Blume–Capel model on the square-octagon lattice, with J₁, J₂, J₃, J₄, h and D

The infinite square-octagon lattice consists of the integer points (x, y) with exactly one coordinate divisible by 3, with metric R² = x² + y². Each site has a spin S = 0 or ±1, and H = Σ J SᵢSⱼ + Σ D Sᵢ² − Σ h Sᵢ, counting each pair once, with couplings labelled by symmetry class.

class | R² | example | pairs per site
1 | 1 | (1,0) to (2,0) | 1/2
2 | 2 | (1,0) to (0,1) | 1
3 | 4 | (−1,0) to (1,0) | 1/2
4 | 5 | (2,0) to (0,1) | 2

Bound the ground-state energy per site, E₀, for (J₁, J₂, J₃, J₄, h, D) = (5, 1, 1, 1, 11, 1), (20, 15, −7, 5, 15, 3), (4, 2, 1, 1, 11, 2) and (5, 1, 1, 1, 7, 1).

With spatial averages M = ⟨S⟩, Q = ⟨S²⟩ and C = ⟨SᵢSⱼ⟩, the energy per site is E = (1/2)J₁C₁ + J₂C₂ + (1/2)J₃C₃ + 2J₄C₄ − hM + DQ. An inequality that holds in every state of a small cluster can be averaged over all the cluster's symmetry images. That makes it a linear constraint on these moments in any configuration, periodic or not. Below, a, b, c, … are the values on a cluster's sites, in order, and brackets give the classes of their pairs. Each step adds a constraint that the last optimum violates, and minimizes E again. The steps were picked from a wider search, with the final certificate known.

For (5, 1, 1, 1, 11, 1), E = −11M + Q + (5/2)C₁ + C₂ + (1/2)C₃ + 2C₄. Term by term, E ≥ −17 at the moments (M, Q, C₁, C₂, C₃, C₄) = (1, 0, −1, −1, −1, −1).
On the site a (1,0), the integer N = a has ⟨N⟩ = M and ⟨N²⟩ = Q, so N(N−1) ≥ 0 gives L₁ = −M + Q ≥ 0. It was −1 at the last optimum; now linear programming gives E ≥ −16 at (1, 1, −1, −1, −1, −1).
On (1,0), (2,0) [in class 1], (a+b−1)(a+b−2) ≥ 0 gives L₂ = 1 − 3M + Q + C₁ ≥ 0. It was −2; now E ≥ −11 at (1, 1, 1, −1, −1, −1).
On (2,0), (0,1) [in class 4], (a+b)(a+b−1) ≥ 0 gives L₃ = −M + Q + C₄ ≥ 0. It was −1; now E ≥ −9 at (1, 1, 1, −1, −1, 0).
On (1,0), (0,1) [in class 2], (a+b)(a+b−1) ≥ 0 gives L₄ = −M + Q + C₂ ≥ 0. It was −1; now E ≥ −8 at (1, 1, 1, 0, −1, 0).
On (−1,0), (1,0) [in class 3], (a+b)(a+b−1) ≥ 0 gives L₅ = −M + Q + C₃ ≥ 0. It was −1; now E ≥ −15/2 at (1, 1, 1, 0, 0, 0).
On the sites of L₃, −a − b + ab ≥ −1 in all 3² states, so L₆ = 1 − 2M + C₄ ≥ 0. It was −1; now E ≥ −41/6 at (1/3, 1, −1, −2/3, −2/3, −1/3).
On the sites of L₂, −a − b + ab ≥ −1 in all 3² states, so L₇ = 1 − 2M + C₁ ≥ 0. It was −2/3; now E ≥ −11/2 at (1, 1, 1, 0, 0, 1).
On the 4-site cluster a (0,−1), b (1,0), c (2,0), d (0,1) [bc in class 1; ab, bd in 2; ad in 3; ac, cd in 4], N = a+b+c+d has ⟨N⟩ = 4M and ⟨N²⟩ = 4Q + 2C₁ + 4C₂ + 2C₃ + 4C₄, so (N−2)(N−3) ≥ 0 gives L₈ = 3 − 10M + 2Q + C₁ + 2C₂ + C₃ + 2C₄ ≥ 0. It was −2; now E ≥ −9/2 at (1, 1, 1, 1/2, 1, 1).
The certificate is E + 9/2 = L₆ + 2L₇ + (1/2)L₈, in which no term is negative. From above, a search of periodic cells suggests S = −1 where y ≡ 2 mod 3; otherwise S = +1 (4-site cell). Per cell SᵢSⱼ sums to 0 over 2, 0 over 4, 0 over 2 and 0 over 8 pairs, and the moments are (1/2, 1, 0, 0, 0, 0), so E₀ = −9/2.
Relative to the ordering energy (a uniformly random configuration’s energy minus this one’s), 2/3 + 9/2 = 31/6, the gap went 242%, 223%, 126%, 87%, 68%, 58%, 45%, 19%, 0, and dropping one constraint reopens it to 16% (L₆), 26% (L₇) or 19% (L₈). In this structure (0,2) and its periodic copies can each change at no cost, and no two share a term, so the residual entropy is at least (1/4) ln 2 per site.

For (20, 15, −7, 5, 15, 3), E = −15M + 3Q + 10C₁ + 15C₂ − (7/2)C₃ + 10C₄. With L₁ to L₈, E ≥ −71/2 at (0, 1, −1, −1, 1, −1).
On (1,0), (2,0), (0,1) [ab in 1; ac in 2; bc in 4], ab + ac + bc ≥ −1 in all 3³ states, so L₉ = 1 + C₁ + C₂ + C₄ ≥ 0. It was −2; now E ≥ −39/2 at (2/5, 1, −1/5, −3/5, 1, −1/5).
On the sites of L₄, −a − b + ab ≥ −1 in all 3² states, so L₁₀ = 1 − 2M + C₂ ≥ 0. It was −2/5; now E ≥ −109/6 at (1/3, 2/3, −1/3, −1/3, 1, −1/3).
On the sites of L₅, (b−a)(b−a−1) ≥ 0 gives L₁₁ = Q − C₃ ≥ 0. It was −1/3; now E ≥ −103/6 at (1/3, 1, −1/3, −1/3, 1, −1/3).
On a (1,0), b (2,0), c (0,1), d (3,1), e (0,2), f (1,3), add these lines, whose means follow the arrows:
  −(d + f) − 3(b + e) − 4(a + c) → −16M
  3(ab + ce) → 6C₁
  4ac + bd + ef → 6C₂
  3(ae + bc) + 2(ad + cf) → 10C₄
  2be − 2df → 0, in a further class 5, with R² = 8
Over 3⁶ states the least sum is −10, so L₁₂ = 5 − 8M + 3C₁ + 3C₂ + 5C₄ ≥ 0. It was −4/3; now E ≥ −67/4 at (1/4, 1, −1/2, −1/2, 1, 0).
The certificate is E + 67/4 = (5/8)L₇ + (135/16)L₉ + (45/8)L₁₀ + 3L₁₁ + (5/16)L₁₂ + (1/2)(1 − C₃). Take S = −1 at (0,−1), (2,0), (4,0), (0,1), (2,3), (4,3); otherwise S = +1, with periods (6,0), (0,6) (16-site cell). Per cell SᵢSⱼ sums to −4 over 8, −8 over 16, 8 over 8 and 0 over 32 pairs, which matches the optimum, so E₀ = −67/4.
Relative to the ordering energy, 2 + 67/4 = 75/4, the gap went 100%, 15%, 7.6%, 2.2%, 0, and dropping one constraint reopens it to 2.2% (L₇), 40% (L₉), 8.6% (L₁₀), 4.0% (L₁₁) or 2.2% (L₁₂). For general couplings the multipliers are (3J₁ − 2J₂ − 8J₄ + h)/8 on L₇, (5J₁ + 10J₂ − 8J₄ − 5h)/16 on L₉, (6J₂ + h − J₁ − 8J₄)/8 on L₁₀, D on L₁₁, (8J₄ + h − J₁ − 2J₂)/16 on L₁₂ and (−J₃ − 2D)/2 on (1 − C₃). Varying h alone, the proof holds for 10 ≤ h ≤ 42. Below 10 the structure is beaten by S = −1 where x ≡ 0 mod 3; otherwise S = +1 (4-site cell), with moments (0, 1, 1, −1, 1, −1).

For (4, 2, 1, 1, 11, 2), E = −11M + 2Q + 2C₁ + 2C₂ + (1/2)C₃ + 2C₄. With L₁ to L₁₂, E ≥ −168/43 at (17/43, 26/43, −9/43, −9/43, 26/43, −5/43).
On a (0,−1), b (−2,0), c (−1,0), d (1,0), e (2,0), f (0,1), add:
  −11(b + c + d + e) − 14(a + f) → −72M
  3(b² + c² + d² + e²) + 2(a² + f²) → 16Q
  6(bc + de) → 12C₁
  4(ac + ad + cf + df) → 16C₂
  4af → 4C₃
  4(ab + ae + bf + ef) → 16C₄
Over 3⁶ states the least sum is −20, so L₁₃ = 5 − 18M + 4Q + 3C₁ + 4C₂ + C₃ + 4C₄ ≥ 0. It was −44/43; now E ≥ −11/3 at (2/3, 2/3, 1/3, 1/3, 2/3, 1/3).
On the sites of L₁₂, add:
  −7(d + f) − 14(a + b + c + e) → −70M
  3(d² + f²) + 2(a² + b² + c² + e²) → 14Q
  4(ab + ce) → 8C₁
  4(ac + bd + ef) → 12C₂
  4(ad + ae + bc + cf) → 16C₄
  4be − 4df → 0, in class 5
Over 3⁶ states the least sum is −24, so L₁₄ = 12 − 35M + 7Q + 4C₁ + 6C₂ + 8C₄ ≥ 0. It was −2/3; now E ≥ −29/8 at (5/8, 5/8, 1/4, 1/4, 1/2, 3/8).
The certificate is E + 29/8 = (1/16)L₁ + (3/4)L₇ + (1/4)L₈ + (1/8)L₁₀ + (1/4)L₁₃ + (1/16)L₁₄. Take S = 0 where 2x + 3y ≡ 0, 2 mod 6; otherwise S = +1 (8-site cell). Per cell SᵢSⱼ sums to 1 over 4, 2 over 8, 2 over 4 and 6 over 16 pairs, which matches the optimum, so E₀ = −29/8.
Relative to the ordering energy, 4/3 + 29/8 = 119/24, the gap went 5.7%, 0.84%, 0, and dropping one constraint reopens it to 4.2% (L₇), 2.5% (L₈), 1.4% (L₁₀), 4.5% (L₁₃) or 0.84% (L₁₄). Dropping just L₁ costs nothing. The simpler choice of S = −1 where y ≡ 2 mod 3; otherwise S = +1 (4-site cell) has moments (1/2, 1, 0, 0, 0, 0), so the certificate's nonzero terms are L₁ = 1/2 and L₁₄ = 3/2, and it lies (1/16)·(1/2) + (1/16)·(3/2) = 1/8 above the lower bound.

For (5, 1, 1, 1, 7, 1), E = −7M + Q + (5/2)C₁ + C₂ + (1/2)C₃ + 2C₄. With L₁ to L₁₄, E ≥ −16/5 at (3/10, 7/10, −2/5, 1/5, −2/5, −2/5).
On the sites of L₁₃, add:
  −3(c + d) − 6(a + b + e + f) → −30M
  2(a² + b² + e² + f²) → 8Q
  4(bc + de) → 8C₁
  2(ac + ad + cf + df) → 8C₂
  4af + cd → 5C₃
  4(ab + ae + bf + ef) → 16C₄
Over 3⁶ states the least sum is −9, so L₁₅ = 9 − 30M + 8Q + 8C₁ + 8C₂ + 5C₃ + 16C₄ ≥ 0. It was −22/5; now E ≥ −343/123 at (29/82, 53/82, −12/41, 7/123, 74/123, −12/41).
On a (1,0), b (2,0), c (0,1), d (3,1), e (0,2), f (3,2), add:
  −(e + f) − 2(a + b + c + d) → −10M
  ab + ce + df → 3C₁
  ac + bd → 2C₂
  ad + ae + bc + bf → 4C₄
  cd − ef → 0, in a further class 6′, with R² = 9
Over 3⁶ states the least sum is −5, so L₁₆ = 5 − 10M + 3C₁ + 2C₂ + 4C₄ ≥ 0. It was −58/123; now E ≥ −337/122 at (37/122, 30/61, −24/61, −1/61, 30/61, −23/122).
On a (0,−2), b (0,−1), c (−2,0), d (−1,0), e (1,0), f (2,0), g (0,1), k (0,2), add:
  −7(a + c + f + k) − 10(b + d + e + g) → −68M
  3(a² + c² + f² + k²) + 2(b² + d² + e² + g²) → 20Q
  4(ab + cd + ef + gk) → 16C₁
  4(bd + be + dg + eg) → 16C₂
  4(bg + de) → 8C₃
  4(ad + ae + bc + bf + cg + dk + ek + fg) → 32C₄
Over 3⁸ states the least sum is −16, so L₁₇ = 4 − 17M + 5Q + 4C₁ + 4C₂ + 2C₃ + 8C₄ ≥ 0. It was −105/122; now E ≥ −8/3 at (1/3, 1, −1/3, −1/3, −1/3, 0).
The certificate is E + 8/3 = (13/9)L₇ + (1/18)L₁₅ + (1/18)L₁₆ + (1/9)L₁₇. Take S = −1 where x − y ≡ 1, 5 mod 9; otherwise S = +1 (12-site cell). Per cell SᵢSⱼ sums to −2 over 6, 4 over 12, −2 over 6 and −8 over 24 pairs, and the moments are (1/3, 1, −1/3, 1/3, −1/3, −1/3), so E₀ = −8/3.
Relative to the ordering energy, 2/3 + 8/3 = 10/3, the gap went 16%, 3.7%, 2.9%, 0, and dropping one constraint reopens it to 25% (L₇), 2.5% (L₁₅), 0.57% (L₁₆) or 2.9% (L₁₇). In this structure (0,1) and its periodic copies can each change at no cost, and no two share a term, so the residual entropy is at least (1/12) ln 2 per site.

The searches whose results were kept took 1 s.